A strict-correlation bound on the ground state of five electrons hopping on 10 sites in a row

A finite lattice model has five spin-polarized electrons, at most one per site. The sites are at A 0, B 1, C 2, D 3, E 4, F 5, G 6, H 7, J 8, K 9. The gate-screened pair energy 200(1/r − 1/√(r² + 4)) is rounded to w = 111, 29, 11, 5, 3, 2, 1, 1, 1 at distances r = 1, 2, 3, 4, 5, 6, 7, 8, 9. A uniform field, adding 11 per unit of the first coordinate, gives the rounded site energies v = A 0, B 11, C 22, D 33, E 44, F 55, G 66, H 77, J 88, K 99. With n_i counting the particles on site i, the Hamiltonian is Ĥ = T + Σ v_i n_i + W, where W is the total repulsion and T hops with amplitude −t = −15 along the bonds AB, BC, CD, DE, EF, FG, GH, HJ, JK. E₀ is its lowest eigenvalue.

Bounds are rounded outwards (lower ones down, upper ones up). Gaps come from the printed numbers.

The pair energies are
    B   C   D   E   F   G   H   J   K
A 111  29  11   5   3   2   1   1   1
B     111  29  11   5   3   2   1   1
C         111  29  11   5   3   2   1
D             111  29  11   5   3   2
E                 111  29  11   5   3
F                     111  29  11   5
G                         111  29  11
H                             111  29
J                                 111

Upper bounds. Without hopping, the best configuration (list of occupied sites) is ACEGK, with repulsion 29 + 5 + 2 + 1 + 29 + 5 + 1 + 29 + 3 + 11 = 115 and site energy 231, so E₀ ≤ 346. A trial vector from diagonalizing 252 states gives E₀ ≤ 307.37, with ⟨n⟩ = A 0.98, B 0.09, C 0.89, D 0.09, E 0.85, F 0.12, G 0.66, H 0.31, J 0.23, K 0.77 (rounding makes them total 4.99). Gaps are relative to the 38.63 that hopping gains.

Lower bounds. For any potential u, Ĥ = (T + Σ (v_i + u_i) n_i) + (W − Σ u_i n_i). The first part describes free fermions, and is at least the sum of its lowest filled levels, which are rounded down here. The second is classical, and is at least its minimum over the 252 configurations.
1. Take u = 0. The filled levels sum to −13.36 + 5.82 + 20.42 + 32.68 + 43.96 = 89.52. The classical minimum is 112, at ACEHK (tied with ACFHK). So E₀ ≥ 201.52 (gap 274%).
2. Take u = −v, which leaves bare hopping. The filled levels sum to −28.79 − 25.24 − 19.65 − 12.47 − 4.27 = −90.42. The classical minimum is 115 + 231 = 346, at ACEGK. So E₀ ≥ 255.58 (gap 134%).
3. Take the mean field of the trial occupations, Σ_{j≠i} w_ij ⟨n_j⟩, rounded and shifted: u = (0, 180, 36, 177, 37, 155, 51, 94, 104, 3). The filled levels sum to −1.20 + 54.85 + 77.64 + 99.46 + 110.99 = 341.74. The classical minimum is 225 − 710 = −485, at BDFHJ. So E₀ ≥ −143.26 (gap 1167%).
4. Maximize over u, which is Kohn–Sham theory with the strictly correlated functional, and round: u = (84, 105, 77, 80, 56, 56, 40, 37, 21, 0). The filled levels sum to 75.13 + 79.37 + 83.64 + 89.11 + 96.32 = 423.57. The classical minimum is 204 − 346 = −142, at ABDFJ (tied with ACEGJ, ACEGK, ACEHK, ACFHK, ADFHK and BDFHK). So E₀ ≥ 281.57 (gap 67%).

Before u is rounded, mixtures of the free ground states and of the classical minima share one density, A 0.90, B 0.23, C 0.72, D 0.28, E 0.67, F 0.33, G 0.56, H 0.32, J 0.39, K 0.61 (uncertified; rounding makes them total 5.01). The determinant of the filled levels is itself a trial state, with energy at most 331.9. The gap of 25.80 has two sources: the trial vector lies 13.28 above step 4's sum of levels and 12.52 above its classical minimum. Eight of the vector's likeliest configurations are
configuration | repulsion W | Σu | W − Σu above its minimum | probability
ACEGK | 115 | 257 | 0 | 0.371
ACEHK | 112 | 254 | 0 | 0.189
ACEGJ | 136 | 278 | 0 | 0.154
ACFHK | 112 | 254 | 0 | 0.049
ABEGK | 177 | 285 | 34 | 0.026
ACDGK | 184 | 281 | 45 | 0.021
ACFGK | 179 | 257 | 64 | 0.017
ACEHJ | 197 | 275 | 64 | 0.015

Changing the hopping, with u optimized anew and each gap relative to that hopping's gain:
t | E₀ ≥, with u = 0 | E₀ ≥, best u | E₀ ≤ | gap
2 | 221.6 | 343.44 | 344.82 | 117%
8 | 216.1 | 318.80 | 331.94 | 93%
15 | 201.5 | 281.57 | 307.37 | 67%
20 | 185.7 | 253.53 | 285.98 | 54%
80 | −135.7 | −101.43 | −39.30 | 16%
200 | −851.1 | −822.97 | −747.87 | 6.9%